Bounds on He₂H₂⁴⁺ (line, R = 2.5 bohr) carried over from other molecules

Two electrons move in the continuum around fixed nuclei: H(1), He(1), He(2) and H(2) lie on a line in that order, with spacing R, where R = 2.5. In atomic units Ĥ = h₁ + h₂ + 1/r₁₂, with h = −∇²/2 − 1/r_H(1) − 2/r_He(1) − 2/r_He(2) − 1/r_H(2). Energies omit the nuclear repulsion, 2·2/2.5 + 4/2.5 + 2·2/5 + 1/7.5 ≈ 4.133. The point group is D∞h, of whose rotations about the z axis only multiples of 45° are used to sort the states. How well do certified results for other charges and sizes bound the energy E of its lowest singlet and triplet, with no new integral?

Bounds are rounded outwards (lower ones down, upper ones up), with L/κ and its weighted sum rounded down. Percentages come from the printed numbers.

Let another molecule have the certified lower bound L, and fit on some of these centres when enlarged κ times. Scaling gives κT − ΣZ/r + 1/r₁₂ ≥ L/κ with its charges Z, where T is the kinetic energy. Averaging over equivalent placings shares those charges out. From a library of solved molecules of comparable charge and size, a linear program picks some, with weights w that use no more repulsion than Ĥ has (Σw ≤ 1), and leave a share t = 1 − Σwκ ≥ 0 of T. If charges totalling z are still missing, they and tT are bounded like a hydrogenic atom, which costs z²/t for singlets and 5z²/(8t) for triplets. Then E is at least Σ wL/κ less that cost. Each row names a molecule, its charges and the centres that it is put on, and κ is the first two centres' distance here over that in the molecule (rounded up if irrational).

singlets of diatomics | L | κ | Z at H(1) | Z at He(1) | L/κ | w
Li₂⁴⁺ (3, 3) on H(1), He(1) | −10.670 | 2.5/3 = 5/6 | 1.5 | 1.5 | −12.804 | 5/12
Li₂⁴⁺ (3, 3) on He(1), He(2) | −10.670 | 2.5/3 = 5/6 | 0 | 3 | −12.804 | 1/3
Be₂⁶⁺ (4, 4) on H(1), He(2) | −18.805 | 5/2.5 = 2 | 2 | 2 | −9.403 | 0.1875
weighted sum |  | 1 | 1 | 2 | −11.3661 | 0.9375

No charge is missing, so E ≥ −11.3661.

singlets of up to three centres | L | κ | Z at H(1) | Z at He(1) | L/κ | w
LiHe₂⁵⁺ (3, 2, 2) on He(1), He(2), H(2) | −10.387 | 2.5/2 = 1.25 | 1 | 2.5 | −8.310 | 2/3
Be₂⁶⁺ (4, 4) on H(1), He(1) | −18.805 | 2.5/2.5 = 1 | 2 | 2 | −18.805 | 1/6
weighted sum |  | 1 | 1 | 2 | −8.6742 | 5/6

No charge is missing, so E ≥ −8.6742.

singlets of up to four centres | L | κ | Z at H(1) | Z at He(1) | L/κ | w
He₂H³⁺ (2, 2, 1) on He(1), He(2), H(2) | −5.838 | 2.5/2.5 = 1 | 0.5 | 2 | −5.838 | 0.5
He₃H⁵⁺ (2, 2, 2, 1) on H(1), He(1), He(2), H(2) | −7.055 | 2.5/2.5 = 1 | 1.5 | 2 | −7.055 | 0.5
weighted sum |  | 1 | 1 | 2 | −6.4465 | 1

No charge is missing, so E ≥ −6.4465. From above, the library's best singlet trial function for this shape, that of He₃H⁵⁺ (2, 2, 2, 1) on H(1), He(1), He(2), H(2), with κ = 1, has T ≤ 3.710, 1/r₁₂ ≤ 0.413 and Σ1/r ≥ 0.769 at H(1), 2.268 at He(1), 2.261 at He(2) and 0.576 at H(2), so E ≤ 3.710 + (0.413 − 0.769 − 2·2.268 − 2·2.261 − 0.576) ≤ −6.280.

triplets of diatomics | L | κ | Z at H(1) | Z at He(1) | L/κ | w
Li₂⁴⁺ (3, 3) on H(1), He(1) | −10.670 | 2.5/3 = 5/6 | 1.5 | 1.5 | −12.804 | 0.3
BeLi⁵⁺ (4, 3) on H(1), He(1) | −15.518 | 2.5/2 = 1.25 | 2 | 1.5 | −12.415 | 0.275
BeLi⁵⁺ (4, 3) on He(1), He(2) | −15.518 | 2.5/2 = 1.25 | 0 | 3.5 | −12.415 | 0.325
weighted sum |  | 1 | 1 | 2 | −11.2902 | 0.9

No charge is missing, so E ≥ −11.2902.

triplets of up to three centres | L | κ | Z at H(1) | Z at He(1) | L/κ | w
LiHe₂⁵⁺ (3, 2, 2) on He(1), He(2), H(2) | −10.024 | 2.5/2 = 1.25 | 1 | 2.5 | −8.020 | 2/3
Be₂⁶⁺ (4, 4) on H(1), He(1) | −18.805 | 2.5/2.5 = 1 | 2 | 2 | −18.805 | 1/6
weighted sum |  | 1 | 1 | 2 | −8.4809 | 5/6

No charge is missing, so E ≥ −8.4809.

triplets of up to four centres | L | κ | Z at H(1) | Z at He(1) | L/κ | w
He₂H³⁺ (2, 2, 1) on He(1), He(2), H(2) | −5.796 | 2.5/2.5 = 1 | 0.5 | 2 | −5.796 | 0.5
He₃H⁵⁺ (2, 2, 2, 1) on H(1), He(1), He(2), H(2) | −7.023 | 2.5/2.5 = 1 | 1.5 | 2 | −7.023 | 0.5
weighted sum |  | 1 | 1 | 2 | −6.4095 | 1

No charge is missing, so E ≥ −6.4095. From above, the library's best triplet trial function for this shape, that of Li₂H₂⁶⁺ (1, 3, 3, 1) on H(1), He(1), He(2), H(2), with κ = 1.25, has T ≤ 9.033, 1/r₁₂ ≤ 0.508 and Σ1/r ≥ 0.748 at H(1)/H(2) and 3.507 at He(1)/He(2), so E ≤ 9.033/1.25² + (0.508 − 2·0.748 − 4·3.507)/1.25 ≤ −6.231.

Solving this system directly shows the losses. In brackets is each bound's distance from the direct upper bound, relative to the ionization energy (the ion's ground energy, from a separate trial function, less this level's upper bound: −3.484 + 6.428 = 2.944 for ¹Σg⁺, −3.484 + 6.393 = 2.909 for ³Σu⁺):

spin | direct enclosure | direct, without electron repulsion | carried lower bounds | carried upper bound
singlet | [−6.42875855, −6.42875317] | −6.972 (18%) | −11.3661 (168%), −8.6742 (76%), −6.4465 (0.60%) | −6.280 (5.1%)
triplet | [−6.3935122, −6.3935013] | −6.801 (14%) | −11.2902 (168%), −8.4809 (72%), −6.4095 (0.55%) | −6.231 (5.6%)